Bounds on the addition energy of a 12-site piece of the triangular lattice in the Hubbard model

The sites, with one orbital each, lie on a triangular grid:

     1
   2   3
 4       5   6   7
   8   9      10
11  12

The 16 nearest-neighbour bonds are 1–2–3, 5–6–7, 8–9, 11–12, 1–3, 2–4, 3–5, 4–8, 5–9, 6–10, 7–10, 8–11, 8–12 and 9–12. The Hamiltonian is H = −t Σ hᵢⱼ + U Σ nᵢ↑nᵢ↓, where hᵢⱼ = Σσ (c†ᵢσ cⱼσ + h.c.) hops along a bond. Here t = 1 and U = 12, so energies are in units of t.

E(N) is the lowest energy of this finite lattice model with N electrons and any spin. We bound Δ = E(15) + E(13) − 2E(14).

Bounds are rounded outwards (lower ones down, upper ones up). Differences and percentages come from the printed numbers.

The one-electron levels are −2.872, −2.292, −2.081, −1.043, −0.350, 0.300, 1 (three times), 1.391, 1.708 and 2.239, so 14 free electrons leave an open shell, with two in the three orbitals at 1.

energy | N = 13 | N = 14 | N = 15 | second difference
free electrons | −15.676 | −14.676 | −13.676 | 0.000
least interaction energy | 12 | 24 | 36 | 0
best determinant found (upper bounds) | 7.925 | 18.237 | 28.561 | 0.012
Lanczos vector (upper bounds) | 6.989 | 17.211 | 27.731 | 0.298

The Lanczos vectors have spins 1/2, 0 and 3/2. To prove Δ > 0, lower bounds on E(13) and E(15) must add up to more than 2×(17.211) = 34.422. For each N we minimize ⟨H⟩ over moments for which ⟨A†B⟩ is a positive semidefinite matrix and ⟨A†(Σnᵢ − N)⟩ = 0, averaging over the symmetry (7↔10), and verify the dual solution in interval arithmetic. For N = 13 and 15 every multiplet has a member with total Sᶻ = ½, so that is fixed too. Rung 0 draws A and B from 1, cᵢσ, nᵢ, nᵢ↑nᵢ↓, cᵢ↑cᵢ↓ and the spins Sᵢ, and each later rung adds a family, all together with adjoints, spin-rotated images and i ↔ j.

rung | added | most moments | seconds | E(13) ≥ | E(14) ≥ | E(15) ≥ | Δ ≥ | Δ ≤
0 | – | 758 | 0.5 | −3.611 | 9.323 | 22.323 | −15.710 | 16.074
1 | nᵢ↓cᵢ↑ on the 12 sites | 1092 | 1.2 | 4.165 | 13.926 | 24.916 | −5.341 | 6.868
2 | Sᶻᵢcⱼ↑ + S⁻ᵢcⱼ↓ on the 16 bonds | 2927 | 18 | 5.848 | 16.083 | 26.894 | −1.680 | 2.554
3 | Sᵢ×Sⱼ on the 16 bonds | 3230 | 25 | 5.854 | 16.091 | 26.896 | −1.672 | 2.538

No rung decides the sign of Δ, which the trial states put at 0.298. The last brackets on the three energies are 1.135, 1.120 and 0.835 wide, which makes that on Δ 4.210 wide, or 1413% of the trial states' |Δ|.

Rung 2 gives these bounds when it is told less about the sector.

rung 2 with | E(13) ≥ | E(14) ≥ | E(15) ≥ | Δ ≥ | Δ ≤
no condition on Sᶻ | 5.834 | 16.083 | 26.887 | −1.701 | 2.554
only ⟨Σnᵢ⟩ = N | 5.834 | 16.083 | 26.887 | −1.701 | 2.554

These are some of the last rung's uncertified moments, with the symmetry-averaged trial states' in brackets.

moment | N = 13 | N = 14 | N = 15
⟨n₁⟩ | 1.065 (1.056) | 1.144 (1.143) | 1.214 (1.250)
⟨n₂⟩ | 1.087 (1.066) | 1.183 (1.173) | 1.278 (1.290)
⟨n₃⟩ | 1.092 (1.101) | 1.188 (1.195) | 1.271 (1.282)
⟨n₄⟩ | 1.084 (1.049) | 1.144 (1.116) | 1.219 (1.155)
⟨n₅⟩ | 1.121 (1.171) | 1.199 (1.196) | 1.271 (1.212)
⟨n₆⟩ | 1.067 (1.087) | 1.193 (1.163) | 1.301 (1.322)
⟨n₇⟩ | 1.041 (1.054) | 1.141 (1.110) | 1.247 (1.280)
Σ⟨nᵢ↑nᵢ↓⟩ | 1.185 (1.187) | 2.122 (2.142) | 3.078 (3.094)

Around other electron numbers, rung 2 gives:

N | E(N) ≥ | E(N) ≤ | Δ ≥ | trial Δ | Δ ≤
10 | −8.430 | −7.614 | – | – | –
11 | −6.292 | −5.412 | −1.039 | 0.269 | 2.029
12 | −3.433 | −2.941 | 5.438 | 7.459 | 8.443
13 | 5.848 | 6.989 | −1.328 | 0.292 | 2.574
14 | 16.083 | 17.211 | −1.680 | 0.298 | 2.554
15 | 26.894 | 27.731 | −1.060 | 0.930 | 2.604
16 | 38.319 | 39.181 | −1.088 | 0.398 | 2.122
17 | 50.380 | 51.029 | −0.696 | 0.531 | 1.829
18 | 63.043 | 63.408 | – | – | –